The 1sσ level of FB¹³⁺ at R = 0.12 bohr

An electron in ℝ³ has H = −½Δ − 9/r_A − 5/r_B in atomic units, with A and B fixed 0.12 apart. In ξ = (r_A+r_B)/0.12 and η = (r_B−r_A)/0.12, 1sσ has axial angular momentum m = 0, no node in ξ and no node in η. We enclose the 1sσ eigenvalue E.

Bounds are rounded outwards (lower ones down, upper ones up). Gaps and percentages come from the printed numbers, unless stated otherwise.

At R = 0 the level is the 1s state of charge 14, at −98. At large R, 1sσ becomes A's n = 1 parabolic state with n₁ = 0, n₂ = 0, at −81/2.

With E = −(1250/9)p², 2r_Ar_B(H−E) splits into
X = −∂(ξ²−1)∂ + p²(ξ²−1) − 1.68ξ on ξ > 1 and Y = −∂(1−η²)∂ + p²(1−η²) − 0.48η on |η| < 1.
Let α be X's lowest eigenvalue, and β Y's lowest. Both grow with p, and they cancel at the p of 1sσ. So any p and λ with α ≥ λ ≥ −β prove E ≥ −(1250/9)p², and the reverse inequalities prove the reverse.

For a lower bound take p = 0.747 and λ = −0.32, and put ν = 1.68/2p = 280/249 and x = 1.494(ξ−1). Expand in Laguerre functions, f = e^(−x/2) Σ cₖLₖ(x). X is the diagonal 2.988(k+1/2) − ν(ν−1) − 1.68, plus D†D with D = x d/dx + x/2 − 31/249. D†D is a sum of squares that link neighbouring k. Dropping the squares that reach k ≥ 2 can only lower X + 0.32. It leaves a diagonal tail ≥ 5.97 and this form, exact in the proof and rounded here:
−0.005998c₀² + 2.982c₁² + (0.1245c₀ + c₁)².
Gaussian elimination, here and below on the exact form, gives the pivots 0.00950 (c₀), 2.35 (c₁). Each negative one counts an eigenvalue under λ, and with no negative pivot, α ≥ −0.32.

On series Σ (2l+1)uₗPₗ(η) of Legendre polynomials, Y − 0.32 has the form Σ [(2l+1)(l²+l−0.8)uₗ² + 0.48(l+1)(uₗ−uₗ₊₁)² + 0.558009(l+1)(l+2)(uₗ−uₗ₊₂)²/(2l+3)]. Dropping the squares that reach l ≥ 4 leaves a tail ≥ 19.2 and this symmetric 4×4 band matrix:
l | diagonal | to l+1 | to l+2 | pivot
0 | 0.05201 | −0.48 | −0.3720 | 0.0520
1 | 5.710 | −0.96 | −0.6696 | 1.28
2 | 28.77 | −1.44 | – | 11.0
3 | 80.51 | – | – | 78.9
With no negative pivot, β ≥ 0.32 and E ≥ −(1250/9)(0.747)² ≥ −77.6.

For an upper bound keep every square, but set the coefficients with k ≥ 2 or l ≥ 4 to zero, which can only raise α and β. At p = 0.742, λ = −0.33 and ν = 60/53, X + 0.33 gives
−0.01552c₀² + 2.952c₁² + (0.1321c₀ + c₁)² + (−0.8679c₁)²,
which is about −0.17 at (c₀, c₁) = (22, −1), so α < −0.33. Y − 0.33 gives Σ [(2l+1)(l²+l−0.81)uₗ² + 0.48(l+1)(uₗ−uₗ₊₁)² + 0.550564(l+1)(l+2)(uₗ−uₗ₊₂)²/(2l+3)], which is about −0.23 at (u₀, u₁, u₂, u₃) = (10, 1, 0, 0). So β < 0.33 and E < −76.4.

Keeping N Laguerre and L Legendre terms, and tuning p, gives these bounds on E. The spreads are the distances between the two bounds on α, and on β, at the true p.
N | L | α spread | β spread | lower | upper | gap/(−E) | time
0 | 0 | – | – | −142 | none | – | 5 ms
2 | 2 | 0.0007 | 0.4 | −102 | −76 | 34% | 7 ms
2 | 4 | 0.0007 | 0.0002 | −77.052 | −77.010 | 0.055% | 6 ms
3 | 6 | 7×10⁻⁵ | 1×10⁻⁸ | −77.0220 | −77.0189 | 0.0040% | 7 ms
4 | 6 | 1×10⁻⁵ | 1×10⁻⁸ | −77.02019 | −77.01974 | 0.00058% | 6 ms
5 | 6 | 2×10⁻⁶ | 1×10⁻⁸ | −77.019952 | −77.019868 | 0.00011% | 5 ms
6 | 6 | 4×10⁻⁷ | 1×10⁻⁸ | −77.019911 | −77.019891 | 2.6×10⁻⁵% | 6 ms
8 | 6 | 3×10⁻⁸ | 1×10⁻⁸ | −77.0198996 | −77.0198976 | 2.6×10⁻⁶% | 6 ms
The first row, with no squares, solves 2p + 0.84/p − 0.7056/p² = 2.16. With long cuts but one whole group of squares omitted, the bound is −101 without p²(1−η²) (31% too low), −99.0 without 0.48(1−η) (29% too low) and −77.57 without D†D (0.71% too low).

Uncertified, the eigenfunctions of X and Y for 1sσ have ⟨ξ⟩ = 1.711, ⟨ξ²⟩ = 3.422, ⟨η⟩ = 0.175 and ⟨η²⟩ = 0.360. So ⟨1/r_A⟩ = (50/3)(1.711 + 0.175)/(3.422 − 0.360) = 10.3, ⟨1/r_B⟩ = (50/3)(1.711 − 0.175)/(3.422 − 0.360) = 8.36. Their unrounded values give ⟨−½Δ⟩ = 57.1 and, by the virial theorem, dE/dR = 166.

Stretching FB¹³⁺ in 1sσ, cuts that reach a gap of 0.01% before rounding give:
R | p | N | L | E
0.06 | 0.40 | 3 | 4 | [−88.421, −88.416]
0.12 | 0.74 | 3 | 5 | [−77.022, −77.018]
0.2 | 1.2 | 3 | 5 | [−66.278, −66.274]
0.3 | 1.6 | 3 | 6 | [−58.132, −58.130]
0.5 | 2.5 | 2 | 7 | [−50.707, −50.701]
1 | 4.8 | 2 | 9 | [−45.512, −45.509]